# Anderson's bound from overlapping clusters, with boundary terms: 8 electrons in 6 orbitals of the cation [CH+]1NS1 with its C–N bond stretched to 1.90 Å

The cation CH₂NS⁺ (SMILES [CH+]1NS1), with its C–N bond stretched from 1.30 to 1.90 Å. Bond lengths in Å: C–S 1.58. We keep 8 electrons in 6 atom-centred combinations of RHF/cc-pVDZ orbitals, and freeze the other 22. They are 1 = sp(S), 2 = sp(N), 3 = p(C→N), 4 = p(N→C), 5 = p(C), 6 = p(S). Only the Coulomb integrals (pp|qq) and the larger exchange integrals (pq|pq) are kept, and the mean field of the others is included in h. Off-diagonal elements of h that are smaller than 30 millihartree are dropped.

H = Σ h_pq E_pq + ½ Σ (pq|rs) (E_pq E_rs − δ_qr E_ps), where E_pq = a†_p↑ a_q↑ + a†_p↓ a_q↓. It is defined by these rounded integrals, in units of 10 millihartree, with h_pq = h_qp and (pq|rs) = (qp|rs) = (rs|pq). Any others are zero.
h11 = −336, h22 = −355, h33 = −296, h44 = −348, h55 = −279, h66 = −311, h23 = −7, h24 = −7, h26 = 7, h34 = −19, h56 = −11
(11|11) = 60, (11|22) = 24, (11|33) = 26, (11|44) = 26, (11|55) = 25, (11|66) = 48, (22|22) = 78, (22|33) = 29, (22|44) = 64, (22|55) = 25, (22|66) = 27, (33|33) = 64, (33|44) = 35, (33|55) = 56, (33|66) = 30, (44|44) = 73, (44|55) = 29, (44|66) = 29, (55|55) = 62, (55|66) = 30, (66|66) = 50
(16|16) = 9, (24|24) = 8, (35|35) = 4

Proved bounds are rounded outwards, and the gaps between them come from the printed numbers. Means, estimates and other approximate numbers below are rounded one at a time, so a list of them can miss its exact total in the last digit, and one that shows as zero may just be small. The bounds and gains that are used to compare choices come from unrounded coefficients, so a proof with rounded ones can differ from them. Choices that are combined are tuned again together, so their gains do not simply add.

The aim is to bound the lowest energy E of 8 electrons from below. If H is a sum of terms H_c on small clusters, and each has the lowest level e_c, then every H_c − e_c is a sum of squares, and E ≥ Σ e_c. Let z1 = E_11 − 1 be the excess of electrons in orbital 1, S1 its spin, T12 = E_12 + E_21 a hop and P12 = (E_12² + E_21²)/2 a pair hop, and so on.

## A trial state

For an upper bound use a Gutzwiller state ψ. Start from the determinant with these molecular orbitals, given as unnormalized combinations of orbitals 1 to 6:
two electrons in each of (1, 0, 0, 0, 0, 0), (0, 20, 0, 0, 2, −1), (0, 0, 12, 20, −1, 0) and (0, −1, 0, 0, 20, 20)
Expand it in occupations of the original orbitals, and multiply each term by g_p for every doubly occupied p, with g = (0.75, 0.7, 1, 0.45, 0.35, 1).
Summing exactly over its determinants gives ⟨z⟩ ≈ (1.00, 0.97, −0.07, 0.07, −0.26, 0.30) and E ≤ −1693.38.

## Making H short-ranged

Choose a few clusters so that every hop and exchange integral lies in one, preferring those whose couplings are strong and share an orbital: A = {1, 5, 6}, B = {2, 3, 4}, C = {2, 4, 6} and D = {3, 4, 5}. We allow at most four clusters of three orbitals, and stop sooner if an extra one would add little in that respect.
In terms of the z, H has the constant −1432.5, the linear terms −161.5 z1 − 151 z2 − 90 z3 − 132.5 z4 − 85 z5 − 126.5 z6, and the repulsion ½ Σ J_pq z_p z_q, with J_pq = (pp|qq) − ½ (pq|pq) for p ≠ q and J_pp = (pp|pp). An exchange integral also contributes (pq|pq)(P_pq − 2 S_p·S_q). The repulsion reaches beyond the clusters, so split it into a part that fits inside them and a long-ranged part W(z) that is a sum of squares when the charges add up to zero. The more is kept inside, the less is lost with W. Tuned numerically for clusters that share each term equally, and rounded, the part inside is
−4.5 z1² + 22.4 z2² + 11.1 z3² + 13.9 z4² + 13.8 z5² + 10.2 z6² − 9.2 z1 z5 + 3.5 z1 z6 − 3.6 z2 z3 + 21.5 z2 z4 + 2.6 z2 z6 − 5.9 z3 z4 + 18.3 z3 z5 − 3.5 z4 z5 − 0.8 z4 z6
Exact elimination shows that the rest, W, is nonnegative for charges that add up to zero. So W(z − m) ≥ 0 for m = (1, 1, −0.1, 0.1, −0.3, 0.3), which is near ⟨z⟩ and has the same sum as z. Dropping that square leaves W(z) − W(z − m), which has at most a constant and terms that are linear in z. Since Σ z = 2, we can also take a tuned chemical potential μ = −44.6 from every linear term and put it in the constant, which matters because the number of electrons in a cluster is not fixed. Then
H ≥ −1599.246 − 22.16 z1 − 48.79 z2 + 11.4 z3 − 23.78 z4 + 17.16 z5 − 17.64 z6 − 4.5 z1² + 22.4 z2² + 11.1 z3² + 13.9 z4² + 13.8 z5² + 10.2 z6² − 9.2 z1 z5 + 3.5 z1 z6 − 3.6 z2 z3 + 21.5 z2 z4 + 2.6 z2 z6 − 5.9 z3 z4 + 18.3 z3 z5 − 3.5 z4 z5 − 0.8 z4 z6 − 18 S1·S6 + 9 P16 − 7 T23 − 7 T24 − 16 S2·S4 + 8 P24 + 7 T26 − 19 T34 − 8 S3·S5 + 4 P35 − 11 T56

## Equal shares

Divide each term about equally among the clusters that contain it:
HA = −22.16 z1 + 8.6 z5 − 8.8 z6 − 4.5 z1² + 6.9 z5² + 5.1 z6² − 9.2 z1 z5 + 3.5 z1 z6 − 18 S1·S6 + 9 P16 − 11 T56
HB = −24.4 z2 + 5.7 z3 − 7.9 z4 + 11.2 z2² + 5.5 z3² + 4.6 z4² − 3.6 z2 z3 − 7 T23 + 10.8 z2 z4 − 3.5 T24 − 8 S2·S4 + 4 P24 − 3 z3 z4 − 9.5 T34
HC = −24.39 z2 − 7.9 z4 − 8.84 z6 + 11.2 z2² + 4.6 z4² + 5.1 z6² + 10.7 z2 z4 − 3.5 T24 − 8 S2·S4 + 4 P24 + 2.6 z2 z6 + 7 T26 − 0.8 z4 z6
HD = 5.7 z3 − 7.98 z4 + 8.56 z5 + 5.6 z3² + 4.7 z4² + 6.9 z5² − 2.9 z3 z4 − 9.5 T34 + 18.3 z3 z5 − 8 S3·S5 + 4 P35 − 3.5 z4 z5

| cluster | lowest level, rounded down, with its three best numbers of electrons |
| --- | --- |
| A | −29.77 with 3 (doublet); −43.89 with 4 (singlet); −35.09 with 5 (doublet) |
| B | −18.12 with 2 (singlet); −26.32 with 3 (doublet); −27.27 with 4 (singlet) |
| C | −15.25 with 3 (doublet); −18.08 with 4 (singlet); −16.94 with 5 (doublet) |
| D | −16.2 with 2 (singlet); −16.24 with 3 (doublet); −16.23 with 4 (singlet) |

So E ≥ −1599.246 − 43.89 − 27.27 − 18.08 − 16.24 = −1704.726.

## Where the clusters disagree

The bound can be low because we dropped a square, or because the separate ground states of the clusters fail to fit together into one state of all the electrons. To fit, they must at least agree about the orbitals that they share. We compare seven types of operator on those orbitals: charges, squared charges, products of charges, hops, spin couplings, pair hops and hops times charges, by which we mean (z_p + z_q) T_pq. Here are the means in those ground states, for up to three operators of each type, on which they differ most.

| operator | in each cluster | in ψ |
| --- | --- | --- |
| z2 | 0.98 in B, 0.67 in C | 0.97 |
| z3 | −0.01 in B, −0.34 in D | −0.07 |
| z4 | 0.03 in B, 0.18 in C, 0.34 in D | 0.07 |
| z2² | 0.98 in B, 0.71 in C | 0.97 |
| z4² | 0.34 in B, 0.24 in C, 0.44 in D | 0.32 |
| z5² | 0.39 in A, 0.00 in D | 0.35 |
| z2 z4 | 0.02 in B, −0.03 in C | 0.07 |
| T24 | −0.25 in B, 0.97 in C | 0.01 |
| S2·S4 | −0.01 in B, −0.09 in C | 0.00 |
| P24 | −0.02 in B, 0.06 in C | 0.00 |
| (z2 + z4) T24 | −0.14 in B, 0.64 in C | 0.01 |
| z3 z4 | −0.33 in B, −0.44 in D | −0.31 |
| T34 | 1.87 in B, 1.78 in D | 1.85 |
| S3·S4 | −0.49 in B, −0.40 in D | −0.51 |
| P34 | 0.33 in B, 0.29 in D | 0.31 |

Adding x times an operator to one cluster and taking it from another leaves the sum unchanged. To first order it raises the bound by x times the difference of the means, so it should be added where its mean is larger. But that holds only until another level of a cluster becomes its lowest, which can be almost at once, as tuning μ tends to leave two levels nearly tied. So the means are only a guide. Even operators that aren't in H can be moved.

Here is the bound when some types of operator may be moved in the best way, with μ and the split of the repulsion tuned again each time (computed, not proved). With exactly equal shares it is about −1704.64, and all the types together would give about −1696.25. To find which of them matter, add them one at a time, best first. Stop at four, or once all the rest would gain less than 1 millihartree or 8% of the remaining gap to the upper bound. Besides rounding, two things can make a proof fall short of these bounds: its tuning favours small coefficients, and leaves W a safety margin.

Alone: charges, −1700.79; squared charges, −1700.30; products of charges, −1704.58; hops, −1702.20; spin couplings, −1702.77; pair hops, −1704.12; hops times charges, −1703.48. Take the squared charges.

Adding next: charges, −1699.15; products of charges, −1700.09; hops, −1698.98; spin couplings, −1700.24; pair hops, −1699.73; hops times charges, −1698.66. Take the hops times charges.

Adding next: charges, −1697.24; products of charges, −1698.44; hops, −1697.89; spin couplings, −1698.58; pair hops, −1698.01. Take the charges.

Adding next: products of charges, −1697.18; hops, −1696.52; spin couplings, −1697.23; pair hops, −1696.74. Take the hops.

## A second bound

Tuned again for that choice, and rounded, the part inside is
6 z1² + 26 z2² + 15 z3² + 19.1 z4² + 18.9 z5² + 11.5 z6² + 17.1 z1 z6 − 0.8 z2 z3 + 29.8 z2 z4 + 0.7 z2 z6 + 0.7 z3 z4 + 25.3 z3 z5 − 0.1 z4 z5 − 1.4 z4 z6 + 4.5 z5 z6
Exact elimination shows that the new W is also nonnegative for charges that add up to zero. With the same m, and μ = −31.9,
H ≥ −1558.16 − 57.18 z1 − 68.67 z2 − 1.88 z3 − 43.96 z4 − 2.67 z5 − 41.41 z6 + 6 z1² + 26 z2² + 15 z3² + 19.1 z4² + 18.9 z5² + 11.5 z6² + 17.1 z1 z6 − 0.8 z2 z3 + 29.8 z2 z4 + 0.7 z2 z6 + 0.7 z3 z4 + 25.3 z3 z5 − 0.1 z4 z5 − 1.4 z4 z6 + 4.5 z5 z6 − 18 S1·S6 + 9 P16 − 7 T23 − 7 T24 − 16 S2·S4 + 8 P24 + 7 T26 − 19 T34 − 8 S3·S5 + 4 P35 − 11 T56

Letting the squared charges, hops times charges, charges and hops move, and rounding, gives
HA = −57.18 z1 − 7.6 z5 − 38.6 z6 + 6 z1² + 13.5 z5² + 11.2 z6² + 17.1 z1 z6 − 18 S1·S6 + 9 P16 + 4.5 z5 z6 − 11 T56
HB = −33.2 z2 − 3.4 z3 − 21.2 z4 + 18.6 z2² − 1.2 z3² + 9.9 z4² − 0.8 z2 z3 − 7 T23 + 14.9 z2 z4 − 7.9 T24 − 8 S2·S4 + 4 P24 + 1.2(z2 + z4) T24 + 0.3 z3 z4 − 7.4 T34 − 1.4(z3 + z4) T34
HC = −35.47 z2 − 13.7 z4 − 2.81 z6 + 7.4 z2² + 0.8 z4² + 0.3 z6² + 14.9 z2 z4 + 0.9 T24 − 8 S2·S4 + 4 P24 − 1.2(z2 + z4) T24 + 0.7 z2 z6 + 7 T26 − 1.4 z4 z6
HD = 1.52 z3 − 9.06 z4 + 4.93 z5 + 16.2 z3² + 8.4 z4² + 5.4 z5² + 0.4 z3 z4 − 11.6 T34 + 1.4(z3 + z4) T34 + 25.3 z3 z5 − 8 S3·S5 + 4 P35 − 0.1 z4 z5

| cluster | lowest level, rounded down, with its three best numbers of electrons |
| --- | --- |
| A | −67.04 with 4 (singlet); −67.05 with 5 (doublet); −51.08 with 6 (singlet) |
| B | −26.09 with 3 (doublet); −26.1 with 4 (triplet); −26.09 with 5 (doublet) |
| C | −30.07 with 2 (singlet); −30.06 with 3 (doublet); −30.03 with 4 (singlet) |
| D | −15.34 with 2 (singlet); −15.36 with 3 (doublet); −15.36 with 4 (singlet) |

So E ≥ −1558.16 − 67.05 − 26.1 − 30.07 − 15.36 = −1696.74.

The lower bound is at most 3.36 below the upper bound. Evaluating each nonnegative part in ψ shows where that slack lies.

| part | slack |
| --- | --- |
| the dropped square W(z − m) | 0.06 |
| cluster A, above its lowest level | 0.20 |
| cluster B, above its lowest level | 0.63 |
| cluster C, above its lowest level | 0.54 |
| cluster D, above its lowest level | 1.92 |
| rounding of the total and of the rows above | 0.01 |

## Result

So −1696.74 ≤ E ≤ −1693.38 is proved for this Hamiltonian. The window is 3.36 wide (about 34 millihartree). Diagonalizing in floating point gives E ≈ −1694.60, which isn't part of the proof.

# The same method for 7 electrons in 6 orbitals of NC···Cl···SCH₃ with Cl 2.19 Å from C2 and 2.48 Å from S

The reacting complex NC···Cl···SCH₃, with Cl 2.19 Å from C2 and 2.48 Å from S, in a straight line. Its heavy atoms lie in the xy plane. Bond lengths in Å: C2–N 1.14. We keep 7 electrons in 6 atom-centred combinations of ROHF/6-31G* orbitals of the doublet, and freeze the other 48. They are 1 = p(Cl→C2), 2 = sp(C2→Cl), 3 = pz(C2), 4 = pz(N), 5 = p(Cl), 6 = p(S). Only the Coulomb integrals (pp|qq) and the larger exchange integrals (pq|pq) are kept, and the mean field of the others is included in h. Off-diagonal elements of h that are smaller than 40 millihartree are dropped.

H = Σ h_pq E_pq + ½ Σ (pq|rs) (E_pq E_rs − δ_qr E_ps), where E_pq = a†_p↑ a_q↑ + a†_p↓ a_q↓. It is defined by these rounded integrals, in units of 5 millihartree, with h_pq = h_qp and (pq|rs) = (qp|rs) = (rs|pq). Any others are zero.
h11 = −508, h22 = −518, h33 = −440, h44 = −364, h55 = −480, h66 = −284, h12 = −34, h16 = −21, h34 = −40
(11|11) = 115, (11|22) = 67, (11|33) = 53, (11|44) = 35, (11|55) = 98, (11|66) = 45, (22|22) = 142, (22|33) = 115, (22|44) = 64, (22|55) = 55, (22|66) = 27, (33|33) = 127, (33|44) = 77, (33|55) = 45, (33|66) = 23, (44|44) = 150, (44|55) = 31, (44|66) = 19, (55|55) = 106, (55|66) = 43, (66|66) = 95
(15|15) = 7, (23|23) = 14

The aim is to bound the lowest energy E of 7 electrons from below.

## A trial state

For an upper bound use a Gutzwiller state ψ. Start from the determinant with these molecular orbitals, given as unnormalized combinations of orbitals 1 to 6:
two electrons in each of (13, 20, 0, 0, 0, 8), (0, 0, 9, 10, 0, 0) and (0, 0, 0, 0, 1, 0)
one up electron in (3, −10, 0, 0, 0, 20)
Expand it in occupations of the original orbitals, and multiply each term by g_p for every doubly occupied p, with g = (1, 0.4, 0.7, 0.7, 1, 0.35).
Summing exactly over its determinants gives ⟨z⟩ ≈ (−0.01, 0.07, −0.07, 0.07, 1.00, −0.06) and E ≤ −2019.49.

## Making H short-ranged

Choose a few clusters so that every hop and exchange integral lies in one, preferring those whose couplings are strong and share an orbital: A = {1, 2, 3, 4}, B = {1, 2, 3, 6} and C = {1, 2, 5, 6}. We allow at most three clusters of four orbitals, and stop sooner if an extra one would add little in that respect.
In terms of the z, H has the constant −1807.5, the linear terms −156 z1 − 126 z2 − 70.5 z3 − 63 z4 − 158.5 z5 − 79.5 z6, and the repulsion ½ Σ J_pq z_p z_q, with J_pq = (pp|qq) − ½ (pq|pq) for p ≠ q and J_pp = (pp|pp). An exchange integral also contributes (pq|pq)(P_pq − 2 S_p·S_q). The repulsion reaches beyond the clusters, so split it into a part that fits inside them and a long-ranged part W(z) that is a sum of squares when the charges add up to zero. Tuned numerically for clusters that share each term equally, and rounded, the part inside is
9.1 z1² + 25.4 z2² + 15.6 z3² + 48.5 z4² − 0.1 z5² + 47.9 z6² − 21.1 z1 z2 − 30.5 z1 z3 − 30.5 z1 z4 + 8.5 z1 z5 − 2.7 z1 z6 + 16 z2 z3 − 7.6 z2 z4 − 3.8 z2 z5 − 14.1 z2 z6 + 2.9 z3 z4 − 14.4 z3 z6 + 9.1 z5 z6
Exact elimination shows that the rest, W, is nonnegative for charges that add up to zero. So W(z − m) ≥ 0 for m = (0, 0.1, −0.1, 0.1, 1, −0.1), which is near ⟨z⟩ and has the same sum as z. Dropping that square leaves W(z) − W(z − m), which has at most a constant and terms that are linear in z. Since Σ z = 1, we can also take a tuned chemical potential μ = −40 from every linear term and put it in the constant, which matters because the number of electrons in a cluster is not fixed. Then
H ≥ −1901.714 − 27.76 z1 − 24.23 z2 + 17.79 z3 + 11.15 z4 − 11.21 z5 − 3.25 z6 + 9.1 z1² + 25.4 z2² + 15.6 z3² + 48.5 z4² − 0.1 z5² + 47.9 z6² − 21.1 z1 z2 − 30.5 z1 z3 − 30.5 z1 z4 + 8.5 z1 z5 − 2.7 z1 z6 + 16 z2 z3 − 7.6 z2 z4 − 3.8 z2 z5 − 14.1 z2 z6 + 2.9 z3 z4 − 14.4 z3 z6 + 9.1 z5 z6 − 34 T12 − 14 S1·S5 + 7 P15 − 21 T16 − 28 S2·S3 + 14 P23 − 40 T34

## Equal shares

Divide each term about equally among the clusters that contain it:
HA = −9.3 z1 − 8.1 z2 + 8.9 z3 + 11.15 z4 + 3 z1² + 8.5 z2² + 7.8 z3² + 48.5 z4² − 7 z1 z2 − 11.3 T12 − 15.3 z1 z3 − 30.5 z1 z4 + 8 z2 z3 − 14 S2·S3 + 7 P23 − 7.6 z2 z4 + 2.9 z3 z4 − 40 T34
HB = −9.3 z1 − 8.1 z2 + 8.89 z3 − 1.6 z6 + 3 z1² + 8.5 z2² + 7.8 z3² + 23.9 z6² − 7 z1 z2 − 11.3 T12 − 15.2 z1 z3 − 1.4 z1 z6 − 10.5 T16 + 8 z2 z3 − 14 S2·S3 + 7 P23 − 7 z2 z6 − 14.4 z3 z6
HC = −9.16 z1 − 8.03 z2 − 11.21 z5 − 1.65 z6 + 3.1 z1² + 8.4 z2² − 0.1 z5² + 24 z6² − 7.1 z1 z2 − 11.4 T12 + 8.5 z1 z5 − 14 S1·S5 + 7 P15 − 1.3 z1 z6 − 10.5 T16 − 3.8 z2 z5 − 7.1 z2 z6 + 9.1 z5 z6

| cluster | lowest level, rounded down, with its three best numbers of electrons |
| --- | --- |
| A | −73.07 with 4 (singlet); −73.14 with 5 (doublet); −73.18 with 6 (singlet) |
| B | −25.48 with 3 (doublet); −25.52 with 4 (singlet); −22.94 with 5 (doublet) |
| C | −24.49 with 4 (singlet); −32.59 with 5 (doublet); −32.52 with 6 (singlet) |

So E ≥ −1901.714 − 73.18 − 25.52 − 32.59 = −2033.004.

## Where the clusters disagree

The bound can be low because we dropped a square, or because the separate ground states of the clusters fail to fit together into one state of all the electrons. Here are the means in those ground states, for up to three operators of each type, on which they differ most.

| operator | in each cluster | in ψ |
| --- | --- | --- |
| z1 | 1.00 in A, 0.13 in B, −0.13 in C | −0.01 |
| z2 | 1.00 in A, 0.82 in B, 0.25 in C | 0.07 |
| z3 | −0.18 in A, −0.94 in B | −0.07 |
| z1² | 1.00 in A, 0.30 in B, 0.41 in C | 0.33 |
| z2² | 1.00 in A, 0.88 in B, 0.36 in C | 0.27 |
| z3² | 0.38 in A, 1.00 in B | 0.33 |
| z1 z2 | 1.00 in A, 0.03 in B, −0.28 in C | −0.25 |
| T12 | 0.00 in A, 0.64 in B, 1.55 in C | 1.63 |
| S1·S2 | 0.00 in A, −0.01 in B, −0.35 in C | −0.45 |
| P12 | 0.00 in A, 0.01 in B, 0.23 in C | 0.24 |
| (z1 + z2) T12 | 0.00 in A, 0.51 in B, 0.08 in C | 0.06 |
| z1 z6 | −0.19 in B, −0.09 in C | −0.08 |
| T16 | 1.54 in B, 0.89 in C | 0.76 |
| S1·S6 | −0.51 in B, −0.18 in C | −0.14 |
| P16 | 0.19 in B, 0.08 in C | 0.07 |
| (z1 + z6) T16 | 0.08 in B, −0.16 in C | −0.08 |
| z2 z3 | −0.18 in A, −0.88 in B | −0.01 |
| P23 | −0.03 in A, −0.32 in B | 0.00 |
| T26 | −0.52 in B, −0.01 in C | −0.11 |
| S2·S6 | −0.08 in B, 0.12 in C | 0.11 |
| (z2 + z6) T26 | −0.22 in B, 0.28 in C | 0.26 |

Here is the bound when some types of operator may be moved in the best way, with μ and the split of the repulsion tuned again each time (computed, not proved). With exactly equal shares it is about −2032.73, and all the types together would give about −2020.86.

Alone: charges, −2024.42; squared charges, −2027.96; products of charges, −2024.88; hops, −2029.83; spin couplings, −2030.28; pair hops, −2030.69; hops times charges, −2032.24. Take the charges.

Adding next: squared charges, −2023.33; products of charges, −2023.76; hops, −2023.46; spin couplings, −2022.58; pair hops, −2023.92; hops times charges, −2024.39. Take the spin couplings.

Adding next: squared charges, −2021.28; products of charges, −2021.39; hops, −2021.63; pair hops, −2021.54; hops times charges, −2022.45. Take the squared charges.

Adding next: products of charges, −2020.97; hops, −2020.96; pair hops, −2020.98; hops times charges, −2021.23. Take the hops.

## A second bound

Tuned again for that choice, and rounded, the part inside is
35.8 z1² + 20.1 z2² + 4.7 z3² + 30.5 z4² + 38.5 z5² + 55.2 z6² − 5.5 z1 z2 − 10.4 z1 z3 − 14.3 z1 z4 + 59.8 z1 z5 + 31.1 z1 z6 + 14.3 z2 z3 − 15.7 z2 z4 − 8.6 z2 z5 − 16.1 z2 z6 − 26.2 z3 z4 − 10 z3 z6 + 37.4 z5 z6
Exact elimination shows that the new W is also nonnegative for charges that add up to zero. With the same m, and μ = −43.5,
H ≥ −1869.902 − 73.35 z1 − 14.43 z2 + 22.63 z3 + 16.15 z4 − 81.6 z5 − 25.95 z6 + 35.8 z1² + 20.1 z2² + 4.7 z3² + 30.5 z4² + 38.5 z5² + 55.2 z6² − 5.5 z1 z2 − 10.4 z1 z3 − 14.3 z1 z4 + 59.8 z1 z5 + 31.1 z1 z6 + 14.3 z2 z3 − 15.7 z2 z4 − 8.6 z2 z5 − 16.1 z2 z6 − 26.2 z3 z4 − 10 z3 z6 + 37.4 z5 z6 − 34 T12 − 14 S1·S5 + 7 P15 − 21 T16 − 28 S2·S3 + 14 P23 − 40 T34

Letting the charges, spin couplings, squared charges and hops move, and rounding, gives
HA = 0.6 z1 + 0.2 z2 + 23.9 z3 + 16.15 z4 + 0.8 z1² + 3.6 z2² + 3.8 z3² + 30.5 z4² − 1.8 z1 z2 − 2.7 T12 − 2.1 S1·S2 − 5.2 z1 z3 − 8.5 S1·S3 − 14.3 z1 z4 + 7.2 z2 z3 − 31.8 S2·S3 + 7 P23 − 15.7 z2 z4 − 26.2 z3 z4 − 40 T34
HB = −14.6 z1 − 21.6 z2 − 1.27 z3 + 0.9 z6 + 17.2 z1² + 17.5 z2² + 0.9 z3² + 27.6 z6² − 1.8 z1 z2 − 23.6 T12 + 7.5 S1·S2 − 5.2 z1 z3 + 8.5 S1·S3 + 15.6 z1 z6 − 13.4 T16 + 5.3 S1·S6 + 7.1 z2 z3 + 3.8 S2·S3 + 7 P23 − 8.1 z2 z6 − 10 z3 z6
HC = −59.35 z1 + 6.97 z2 − 81.6 z5 − 26.85 z6 + 17.8 z1² − z2² + 38.5 z5² + 27.6 z6² − 1.9 z1 z2 − 7.7 T12 − 5.4 S1·S2 + 59.8 z1 z5 − 14 S1·S5 + 7 P15 + 15.5 z1 z6 − 7.6 T16 − 5.3 S1·S6 − 8.6 z2 z5 − 8 z2 z6 + 37.4 z5 z6

| cluster | lowest level, rounded down, with its three best numbers of electrons |
| --- | --- |
| A | −58.22 with 3 (doublet); −58.27 with 4 (singlet); −58.25 with 5 (doublet) |
| B | −41.66 with 3 (doublet); −41.73 with 4 (triplet); −41.71 with 5 (doublet) |
| C | −51.15 with 4 (singlet); −51.23 with 5 (doublet); −51.3 with 6 (singlet) |

So E ≥ −1869.902 − 58.27 − 41.73 − 51.3 = −2021.202.

The lower bound is at most 1.72 below the upper bound.

| part | slack |
| --- | --- |
| the dropped square W(z − m) | 0.07 |
| cluster A, above its lowest level | 1.01 |
| cluster B, above its lowest level | 0.44 |
| cluster C, above its lowest level | 0.20 |

## Result

So, rounding outwards, −2021.21 ≤ E ≤ −2019.49 is proved for this Hamiltonian. The window is 1.72 wide (about 8.6 millihartree). Diagonalizing in floating point gives E ≈ −2020.71, which isn't part of the proof.

# The same method for H₉⁻ on a square lattice with spacing 2.15 Å

H₉⁻, on the sites (0,2), (0,3), (1,2), (2,0), (2,1), (2,2), (3,2), (3,3), (4,3) of a square lattice with spacing 2.15 Å. We keep all 10 electrons, in 9 atom-centred combinations of RHF/STO-6G orbitals. They are 1 = s(H1), 2 = s(H2), 3 = s(H3), 4 = s(H4), 5 = s(H5), 6 = s(H6), 7 = s(H7), 8 = s(H8), 9 = s(H9). Only the Coulomb integrals (pp|qq) are kept, and the mean field of the others is included in h. Off-diagonal elements of h that are smaller than 40 millihartree are dropped.

H = Σ h_pq E_pq + ½ Σ (pq|rs) (E_pq E_rs − δ_qr E_ps), where E_pq = a†_p↑ a_q↑ + a†_p↓ a_q↓. It is defined by these rounded integrals, in units of 10 millihartree, with h_pq = h_qp and (pq|rs) = (qp|rs) = (rs|pq). Any others are zero.
h11 = −151, h22 = −138, h33 = −173, h44 = −136, h55 = −171, h66 = −185, h77 = −171, h88 = −160, h99 = −136, h12 = −5, h13 = −5, h36 = −5, h45 = −5, h56 = −5, h67 = −5, h78 = −5, h89 = −5
(11|11) = 78, (11|22) = 24, (11|33) = 24, (11|44) = 9, (11|55) = 11, (11|66) = 12, (11|77) = 8, (11|88) = 8, (11|99) = 6, (22|22) = 78, (22|33) = 17, (22|44) = 7, (22|55) = 9, (22|66) = 11, (22|77) = 8, (22|88) = 8, (22|99) = 6, (33|33) = 78, (33|44) = 11, (33|55) = 17, (33|66) = 25, (33|77) = 12, (33|88) = 11, (33|99) = 8, (44|44) = 78, (44|55) = 24, (44|66) = 12, (44|77) = 11, (44|88) = 8, (44|99) = 7, (55|55) = 78, (55|66) = 25, (55|77) = 17, (55|88) = 11, (55|99) = 9, (66|66) = 79, (66|77) = 25, (66|88) = 17, (66|99) = 11, (77|77) = 78, (77|88) = 24, (77|99) = 17, (88|88) = 78, (88|99) = 24, (99|99) = 78

The aim is to bound the lowest energy E of 10 electrons from below.

## A trial state

For an upper bound use a Gutzwiller state ψ. Start from the determinant with these molecular orbitals, given as unnormalized combinations of orbitals 1 to 9:
two electrons in each of (−3, 4, −4, −5, 5, 22, 50, 12, −5), (11, −5, 50, −5, 5, 23, −5, −4, 4), (0, 0, 0, 50, 19, 4, 0, 0, 0), (23, 50, 1, 2, −1, −4, 1, 0, −1) and (0, −1, 1, 2, −1, −4, 0, 21, 50)
Expand it in occupations of the original orbitals, and multiply each term by g_p for every doubly occupied p, with g = (0.35, 0.1, 0.15, 0.05, 0.45, 0.3, 0.2, 0.4, 0.1).
Summing exactly over its determinants gives ⟨z⟩ ≈ (0.08, 0.04, 0.17, 0.00, 0.05, 0.15, 0.33, 0.13, 0.06) and E ≤ −914.87.

## Making H short-ranged

Choose a few clusters so that every hop and exchange integral lies in one, preferring those whose couplings are strong and share an orbital: A = {1, 2, 3}, B = {1, 3, 6}, C = {3, 5, 6}, D = {3, 6, 7}, F = {4, 5, 6}, G = {6, 7, 8} and K = {7, 8, 9}. We allow at most seven clusters of three orbitals, and stop sooner if an extra one would add little in that respect.
In terms of the z, H has the constant −927, the linear terms −10 z1 − 9 z2 − 9 z3 − 8 z4 − 9 z5 − 7.5 z6 − 10 z7 − 10 z8 − 9 z9, and the repulsion ½ Σ J_pq z_p z_q, with J_pq = (pp|qq). The repulsion reaches beyond the clusters, so split it into a part that fits inside them and a long-ranged part W(z) that is a sum of squares when the charges add up to zero. Tuned numerically for clusters that share each term equally, and rounded, the part inside is
35.2 z1² + 35.9 z2² + 32.8 z3² + 33.1 z4² + 28.4 z5² + 28.7 z6² + 31.4 z7² + 32.8 z8² + 35.9 z9² + 18.1 z1 z2 + 14.5 z1 z3 + 0.1 z1 z6 + 9.2 z2 z3 + 2.5 z3 z5 + 9.5 z3 z6 + 0.5 z3 z7 + 9.3 z4 z5 − 2.8 z4 z6 + 4.2 z5 z6 + 6.9 z6 z7 + 3.3 z6 z8 + 13.8 z7 z8 + 9.1 z7 z9 + 15.8 z8 z9
Exact elimination shows that the rest, W, is nonnegative for charges that add up to zero. So W(z − m) ≥ 0 for m = (0.1, 0, 0.2, 0, 0, 0.2, 0.3, 0.1, 0.1), which is near ⟨z⟩ and has the same sum as z. Dropping that square leaves W(z) − W(z − m), which has at most a constant and terms that are linear in z. Since Σ z = 1, we can also take a tuned chemical potential μ = 28.3 from every linear term and put it in the constant, which matters because the number of electrons in a cluster is not fixed. Then
H ≥ −904.898 − 29.46 z1 − 29.15 z2 − 25.42 z3 − 25.44 z4 − 22.04 z5 − 19.29 z6 − 25.21 z7 − 27.44 z8 − 29.09 z9 + 35.2 z1² + 35.9 z2² + 32.8 z3² + 33.1 z4² + 28.4 z5² + 28.7 z6² + 31.4 z7² + 32.8 z8² + 35.9 z9² + 18.1 z1 z2 + 14.5 z1 z3 + 0.1 z1 z6 + 9.2 z2 z3 + 2.5 z3 z5 + 9.5 z3 z6 + 0.5 z3 z7 + 9.3 z4 z5 − 2.8 z4 z6 + 4.2 z5 z6 + 6.9 z6 z7 + 3.3 z6 z8 + 13.8 z7 z8 + 9.1 z7 z9 + 15.8 z8 z9 − 5 T12 − 5 T13 − 5 T36 − 5 T45 − 5 T56 − 5 T67 − 5 T78 − 5 T89

## Equal shares

Divide each term about equally among the clusters that contain it:
HA = −14.7 z1 − 29.15 z2 − 6.4 z3 + 17.6 z1² + 35.9 z2² + 8.2 z3² + 18.1 z1 z2 − 5 T12 + 7.3 z1 z3 − 2.5 T13 + 9.2 z2 z3
HB = −14.76 z1 − 6.4 z3 − 3.9 z6 + 17.6 z1² + 8.2 z3² + 5.7 z6² + 7.2 z1 z3 − 2.5 T13 + 0.1 z1 z6 + 3.2 z3 z6 − 1.7 T36
HC = −6.4 z3 − 11 z5 − 3.9 z6 + 8.2 z3² + 14.2 z5² + 5.7 z6² + 2.5 z3 z5 + 3.2 z3 z6 − 1.7 T36 + 2.1 z5 z6 − 2.5 T56
HD = −6.22 z3 − 3.9 z6 − 8.4 z7 + 8.2 z3² + 5.7 z6² + 10.5 z7² + 3.1 z3 z6 − 1.6 T36 + 0.5 z3 z7 + 3.5 z6 z7 − 2.5 T67
HF = −25.44 z4 − 11.04 z5 − 3.9 z6 + 33.1 z4² + 14.2 z5² + 5.7 z6² + 9.3 z4 z5 − 5 T45 − 2.8 z4 z6 + 2.1 z5 z6 − 2.5 T56
HG = −3.69 z6 − 8.4 z7 − 13.7 z8 + 5.9 z6² + 10.5 z7² + 16.4 z8² + 3.4 z6 z7 − 2.5 T67 + 3.3 z6 z8 + 6.9 z7 z8 − 2.5 T78
HK = −8.41 z7 − 13.74 z8 − 29.09 z9 + 10.4 z7² + 16.4 z8² + 35.9 z9² + 6.9 z7 z8 − 2.5 T78 + 9.1 z7 z9 + 15.8 z8 z9 − 5 T89

| cluster | lowest level, rounded down, with its three best numbers of electrons |
| --- | --- |
| A | −3.63 with 3 (doublet); −3.44 with 4 (singlet); 9.02 with 5 (doublet) |
| B | −1.92 with 3 (doublet); −2 with 4 (singlet); 2.84 with 5 (doublet) |
| C | −1.91 with 3 (doublet); −1.75 with 4 (singlet); 4.15 with 5 (doublet) |
| D | −2.19 with 3 (doublet); −2.19 with 4 (singlet); 2.59 with 5 (doublet) |
| F | −3.36 with 3 (doublet); −3.41 with 4 (singlet); 1.67 with 5 (doublet) |
| G | −2.42 with 3 (doublet); −2.29 with 4 (singlet); 4.98 with 5 (doublet) |
| K | −3.43 with 3 (doublet); −3.37 with 4 (singlet); 8.71 with 5 (doublet) |

So E ≥ −904.898 − 3.63 − 2 − 1.91 − 2.19 − 3.41 − 2.42 − 3.43 = −923.888.

## Where the clusters disagree

The bound can be low because we dropped a square, or because the separate ground states of the clusters fail to fit together into one state of all the electrons. Here are the means in those ground states, for up to three operators of each type, on which they differ most.

| operator | in each cluster | in ψ |
| --- | --- | --- |
| z1 | −0.02 in A, 0.31 in B | 0.08 |
| z3 | −0.05 in A, 0.25 in B, 0.02 in C, 0.01 in D | 0.17 |
| z6 | 0.44 in B, −0.07 in C, −0.08 in D, 0.60 in F, −0.08 in G | 0.15 |
| z3² | 0.06 in A, 0.43 in B, 0.05 in C, 0.03 in D | 0.19 |
| z5² | 0.08 in C, 0.36 in F | 0.07 |
| z6² | 0.44 in B, 0.12 in C, 0.15 in D, 0.60 in F, 0.13 in G | 0.22 |
| z1 z3 | −0.05 in A, −0.09 in B | −0.01 |
| T13 | 0.59 in A, 1.14 in B | 0.42 |
| (z1 + z3) T13 | −0.06 in A, 0.55 in B | 0.23 |
| z3 z6 | −0.09 in B, −0.05 in C, −0.03 in D | −0.02 |
| T36 | 1.15 in B, 0.64 in C, 0.47 in D | 0.80 |
| S3·S6 | −0.17 in B, −0.30 in C, −0.19 in D | −0.36 |
| (z3 + z6) T36 | 0.68 in B, −0.02 in C, −0.02 in D | 0.32 |
| S5·S6 | −0.55 in C, −0.08 in F | −0.04 |
| P56 | 0.06 in C, 0.02 in F | 0.01 |
| (z5 + z6) T56 | 0.00 in C, 0.77 in F | 0.15 |
| T78 | 0.57 in G, 0.44 in K | 0.60 |
| S7·S8 | −0.29 in G, −0.18 in K | −0.08 |

Here is the bound when some types of operator may be moved in the best way, with μ and the split of the repulsion tuned again each time (computed, not proved). With exactly equal shares it is about −923.77, and all the types together would give about −920.69.

Alone: charges, −923.31; squared charges, −923.36; products of charges, −923.64; hops, −923.51; spin couplings, −923.47; pair hops, −923.68; hops times charges, −923.48. Take the charges.

Adding next: squared charges, −921.48; products of charges, −923.30; hops, −923.25; spin couplings, −922.85; pair hops, −923.28; hops times charges, −923.18. Take the squared charges.

Adding next: products of charges, −921.30; hops, −920.94; spin couplings, −921.18; pair hops, −921.07; hops times charges, −921.44. Take the hops.

## A second bound

Tuned again for that choice, and rounded, the part inside is
35.1 z1² + 35.4 z2² + 32.3 z3² + 32.6 z4² + 27.8 z5² + 27.5 z6² + 32 z7² + 33.8 z8² + 36.3 z9² + 17.9 z1 z2 + 14.5 z1 z3 − 0.9 z1 z6 + 8.7 z2 z3 + 1.4 z3 z5 + 7.4 z3 z6 − 0.7 z3 z7 + 8.3 z4 z5 − 4.4 z4 z6 + 2.2 z5 z6 + 6.8 z6 z7 + 3.4 z6 z8 + 14.2 z7 z8 + 9.8 z7 z9 + 16.7 z8 z9
Exact elimination shows that the new W is also nonnegative for charges that add up to zero. With the same m, and μ = 28.4,
H ≥ −904.937 − 29.34 z1 − 29.13 z2 − 24.54 z3 − 25.22 z4 − 21.52 z5 − 18.37 z6 − 25.52 z7 − 27.97 z8 − 29.57 z9 + 35.1 z1² + 35.4 z2² + 32.3 z3² + 32.6 z4² + 27.8 z5² + 27.5 z6² + 32 z7² + 33.8 z8² + 36.3 z9² + 17.9 z1 z2 + 14.5 z1 z3 − 0.9 z1 z6 + 8.7 z2 z3 + 1.4 z3 z5 + 7.4 z3 z6 − 0.7 z3 z7 + 8.3 z4 z5 − 4.4 z4 z6 + 2.2 z5 z6 + 6.8 z6 z7 + 3.4 z6 z8 + 14.2 z7 z8 + 9.8 z7 z9 + 16.7 z8 z9 − 5 T12 − 5 T13 − 5 T36 − 5 T45 − 5 T56 − 5 T67 − 5 T78 − 5 T89

Letting the charges, squared charges and hops move, and rounding, gives
HA = −24.2 z1 − 29.13 z2 − 10.1 z3 + 29.4 z1² + 35.4 z2² + 13 z3² + 17.9 z1 z2 − 5 T12 + 7.3 z1 z3 − 4.1 T13 + 8.7 z2 z3
HB = −5.14 z1 − 6.6 z3 − 1.5 z6 + 5.7 z1² + 8.1 z3² + 2.1 z6² + 7.2 z1 z3 − 0.9 T13 − 0.9 z1 z6 + 2.5 z3 z6 − 0.9 T36
HC = −2.5 z3 − 2.9 z5 − 2.6 z6 + 3.1 z3² + 3.9 z5² + 3.7 z6² + 1.4 z3 z5 + 2.5 z3 z6 − 0.9 T36 + 1.1 z5 z6 − 1.1 T56
HD = −5.34 z3 − 7.4 z6 − 8.1 z7 + 8.1 z3² + 12.2 z6² + 10.6 z7² + 2.4 z3 z6 − 3.2 T36 − 0.7 z3 z7 + 3.4 z6 z7 − 3.7 T67
HF = −25.22 z4 − 18.62 z5 − 4.1 z6 + 32.6 z4² + 23.9 z5² + 5.9 z6² + 8.3 z4 z5 − 5 T45 − 4.4 z4 z6 + 1.1 z5 z6 − 3.9 T56
HG = −2.77 z6 − 7.3 z7 − 5.4 z8 + 3.6 z6² + 8.7 z7² + 6.1 z8² + 3.4 z6 z7 − 1.3 T67 + 3.4 z6 z8 + 7.1 z7 z8 − 1.1 T78
HK = −10.12 z7 − 22.57 z8 − 29.57 z9 + 12.7 z7² + 27.7 z8² + 36.3 z9² + 7.1 z7 z8 − 3.9 T78 + 9.8 z7 z9 + 16.7 z8 z9 − 5 T89

| cluster | lowest level, rounded down, with its three best numbers of electrons |
| --- | --- |
| A | −3.17 with 3 (doublet); −3.18 with 4 (singlet); 11.11 with 5 (doublet) |
| B | −0.83 with 3 (doublet); −0.81 with 4 (singlet); −0.01 with 5 (doublet) |
| C | −1 with 3 (doublet); −1.02 with 4 (singlet); 1.87 with 5 (doublet) |
| D | −3.44 with 3 (doublet); −3.36 with 4 (singlet); 1.74 with 5 (doublet) |
| F | −3.45 with 3 (doublet); −3.47 with 4 (singlet); 0.69 with 5 (doublet) |
| G | −1.15 with 3 (doublet); −1.18 with 4 (singlet); 3.9 with 5 (doublet) |
| K | −3.07 with 3 (doublet); −3.08 with 4 (singlet); 11.23 with 5 (doublet) |

So E ≥ −904.937 − 3.18 − 0.83 − 1.02 − 3.44 − 3.47 − 1.18 − 3.08 = −921.137.

The lower bound is at most 6.27 below the upper bound.

| part | slack |
| --- | --- |
| the dropped square W(z − m) | 0.94 |
| cluster A, above its lowest level | 0.73 |
| cluster B, above its lowest level | 0.61 |
| cluster C, above its lowest level | 0.58 |
| cluster D, above its lowest level | 0.99 |
| cluster F, above its lowest level | 1.28 |
| cluster G, above its lowest level | 0.65 |
| cluster K, above its lowest level | 0.48 |
| rounding of the total and of the rows above | 0.01 |

## Result

So, rounding outwards, −921.14 ≤ E ≤ −914.87 is proved for this Hamiltonian. The window is 6.27 wide (about 63 millihartree). Diagonalizing in floating point gives E ≈ −915.95, which isn't part of the proof.